Gap of a frustration-free condensate with 4 modes

N bosons with annihilators a, b, c, d have the Hamiltonian H/N, where H = B₁†B₁ + B₂†B₂ + B₃†B₃ + B₄†B₄ and
B₁ = a² − ab
B₂ = ab − b²
B₃ = ad − 2c²
B₄ = bd − 2c²
Bound the least nonzero level Δ as N → ∞.

All bounds are rounded outwards (lower ones down, upper ones up). The percentage width comes from the printed bounds.

H is a sum of positive terms hᵢⱼ, one for each pair of particles. On monomials in the creation operators it acts by differentiation, and is an integer matrix. It conserves n(c) + 2n(d). Two particles: H = [[2,−1,0], [−2,2,−2], [0,−1,2]] on a²,ab,b²; H = [[1,0,−4], [0,1,−4], [−2,−2,16]] on ad,bd,c²; and H = 0 on any other pair. So a pair term has norm 17.

Upper bounds. A condensate φ on which every B vanishes has zero energy. Move one boson to an eigenvector of the weighted sum of ∇B∇Bᵀ/|φ|². That state is an eigenstate of H/N up to an error of order 1/√N, so each nonzero eigenvalue x is at least Δ. A search for condensates with low x gave these examples. By amplitudes a:b:c:d,
0:0:0:1 has [[1,0,0,0], [0,1,0,0], [0,0,0,0], [0,0,0,0]], x²(x − 1)² = 0, so Δ ≤ 1.
1:1:0:0 has [[1,−1,0,0], [−1,1,0,0], [0,0,0,0], [0,0,0,1]], x²(x − 1)(x − 2) = 0, so Δ ≤ 1.
1:1:2:8 has [[33,−1,−32,4], [−1,33,−32,4], [−32,−32,64,−8], [4,4,−8,1]]/35, x²(35x − 34)(35x − 97) = 0, so Δ ≤ 34/35.
2:2:1:1 has [[9,−8,−4,2], [−8,9,−4,2], [−4,−4,32,−16], [2,2,−16,8]]/10, x²(10x − 17)(10x − 41) = 0, so Δ ≤ 17/10.
1:1:1:2 has [[6,−2,−8,2], [−2,6,−8,2], [−8,−8,32,−8], [2,2,−8,2]]/7, x²(7x − 8)(7x − 38) = 0, so Δ ≤ 8/7.

Lower bounds. H² sums products of pair terms that coincide (≥ 0), share one particle (T) or are disjoint (R ≥ 0). If T + tR ≥ κH for n particles and some fixed t, averaging over the n-subsets of N particles gives T + tR(n − 3)/(N − 3) ≥ κH(N − 2)/(n − 2). For large N the left side is at most H², so Δ ≥ κ/(n − 2). For n = 3, κ is the least generalized eigenvalue away from the zero mode. On the classes of connected states on which H acts:
a³,a²b,ab²,b³: H = [[6,−2,0,0], [−6,6,−4,0], [0,−4,6,−6], [0,0,−2,6]], T = [[30,−16,6,0], [−48,42,−32,18], [18,−32,42,−48], [0,6,−16,30]], (κ − 2)(κ − 5)(κ − 8) = 0, κ = 2
a²c,abc,b²c: H = [[2,−1,0], [−2,2,−2], [0,−1,2]], T = [[0,0,0], [0,0,0], [0,0,0]], κ² = 0, κ = 0
a²d,abd,ac²,b²d,bc²: H = [[4,−1,−4,0,0], [−2,4,−4,−2,−4], [−4,−2,16,0,0], [0,−1,0,4,−4], [0,−2,0,−4,16]], T = [[10,−4,−8,0,4], [−8,10,−4,−8,−4], [−8,−2,8,4,8], [0,−4,4,10,−8], [4,−2,8,−8,8]], (κ − 1)(κ − 3)(3κ² − 4κ − 9) = 0, κ = (2 − √31)/3
acd,bcd,c³: H = [[1,0,−12], [0,1,−12], [−2,−2,48]], T = [[16,16,−384], [16,16,−384], [−64,−64,1536]], κ(κ − 32) = 0, κ = 0
ad²,bd²,c²d: H = [[2,0,−4], [0,2,−4], [−4,−4,16]], T = [[2,0,−4], [0,2,−4], [−4,−4,16]], (κ − 1)² = 0, κ = 1
That proves nothing.
For n = 4, t = 1, κ is the least generalized eigenvalue away from the zero mode. On the worst classes of connected states on which H acts:
a³c,a²bc,ab²c,b³c: H = [[6,−2,0,0], [−6,6,−4,0], [0,−4,6,−6], [0,0,−2,6]], T + R = [[30,−16,6,0], [−48,42,−32,18], [18,−32,42,−48], [0,6,−16,30]], (κ − 2)(κ − 5)(κ − 8) = 0, κ = 2
a³d,a²bd,a²c²,ab²d,abc²,b³d,b²c²: H = [[9,−2,−4,0,0,0,0], [−6,9,−4,−4,−4,0,0], [−6,−2,18,0,−1,0,0], [0,−4,0,9,−4,−6,−4], [0,−4,−2,−4,18,0,−2], [0,0,0,−2,0,9,−4], [0,0,0,−2,−1,−6,18]], T + R = [[72,−28,−32,6,12,0,0], [−84,84,−8,−56,−20,18,24], [−48,−4,80,12,−24,0,0], [18,−56,24,84,−20,−84,−8], [36,−20,−48,−20,80,36,−48], [0,6,0,−28,12,72,−32], [0,12,0,−4,−24,−48,80]], (κ − 2)(5κ − 58)(47κ² − 366κ + 496)(51κ² − 710κ + 2224) = 0, κ = 1.747
a²cd,abcd,ac³,b²cd,bc³: H = [[4,−1,−12,0,0], [−2,4,−12,−2,−12], [−4,−2,48,0,0], [0,−1,0,4,−12], [0,−2,0,−4,48]], T + R = [[42,12,−408,0,12], [24,42,−396,24,−396], [−136,−66,1560,4,24], [0,12,12,42,−408], [4,−66,24,−136,1560]], (κ − 3)(κ − 33)(3κ² − 100κ + 119) = 0, κ = (50 − √2143)/3
a²d²,abd²,ac²d,b²d²,bc²d,c⁴: H = [[6,−1,−4,0,0,0], [−2,6,−4,−2,−4,0], [−8,−4,17,0,0,−24], [0,−1,0,6,−4,0], [0,−4,0,−8,17,−24], [0,0,−2,0,−2,96]], T + R = [[28,−8,−20,0,4,96], [−16,28,−16,−16,−16,192], [−40,−16,104,8,56,−2304], [0,−8,4,28,−20,96], [8,−16,56,−40,104,−2304], [16,16,−192,16,−192,7680]], (2κ − 11)(35κ² − 190κ + 96)(κ² − 83κ + 224) = 0, κ = (95 − √5665)/35
acd²,bcd²,c³d: H = [[2,0,−12], [0,2,−12], [−4,−4,48]], T + R = [[34,32,−396], [32,34,−396], [−132,−132,1584]], (κ − 1)(κ − 33) = 0, κ = 1
ad³,bd³,c²d²: H = [[3,0,−4], [0,3,−4], [−6,−6,16]], T + R = [[6,0,−8], [0,6,−8], [−12,−12,32]], (κ − 2)² = 0, κ = 2
So Δ ≥ 0.281.

Lower bounds on Δ as n grows. Knabe's version uses only the n-particle gap ε and the pair term's norm, and the other columns are κ/(n − 2):
n | largest matrix | gap ε of H ≥ | Knabe (ε − 17)/(n − 2) | t = 0 | t = 1 | t = 100 | seconds
3 | 5 | 1 | none | fails (≈ −1.2) | fails (≈ −1.2) | fails (≈ −1.2) | 0.02
4 | 7 | 2 | none | fails (≈ −0.23) | 0.281 | 1/2 | 0.05
5 | 9 | 3 | none | 0.150 | 2/3 | 2/3 | 0.08
7 | 15 | 5 | none | 0.485 | 4/5 | 4/5 | 0.1
10 | 26 | 8 | none | 0.684 | 7/8 | 7/8 | 0.2
15 | 51 | 13 | none | 0.813 | 12/13 | 12/13 | 0.7
25 | 126 | 23 | 6/23 | 0.900 | 0.954 | 22/23 | 6

So 22/23 ≤ Δ ≤ 34/35, a width of 1.5% of the upper bound. A worst state (uncertified) at n = 25, t = 100 has mean composition 2:2:4:92%, against 1:1:6:91% (100% in all before rounding) for the best condensate above.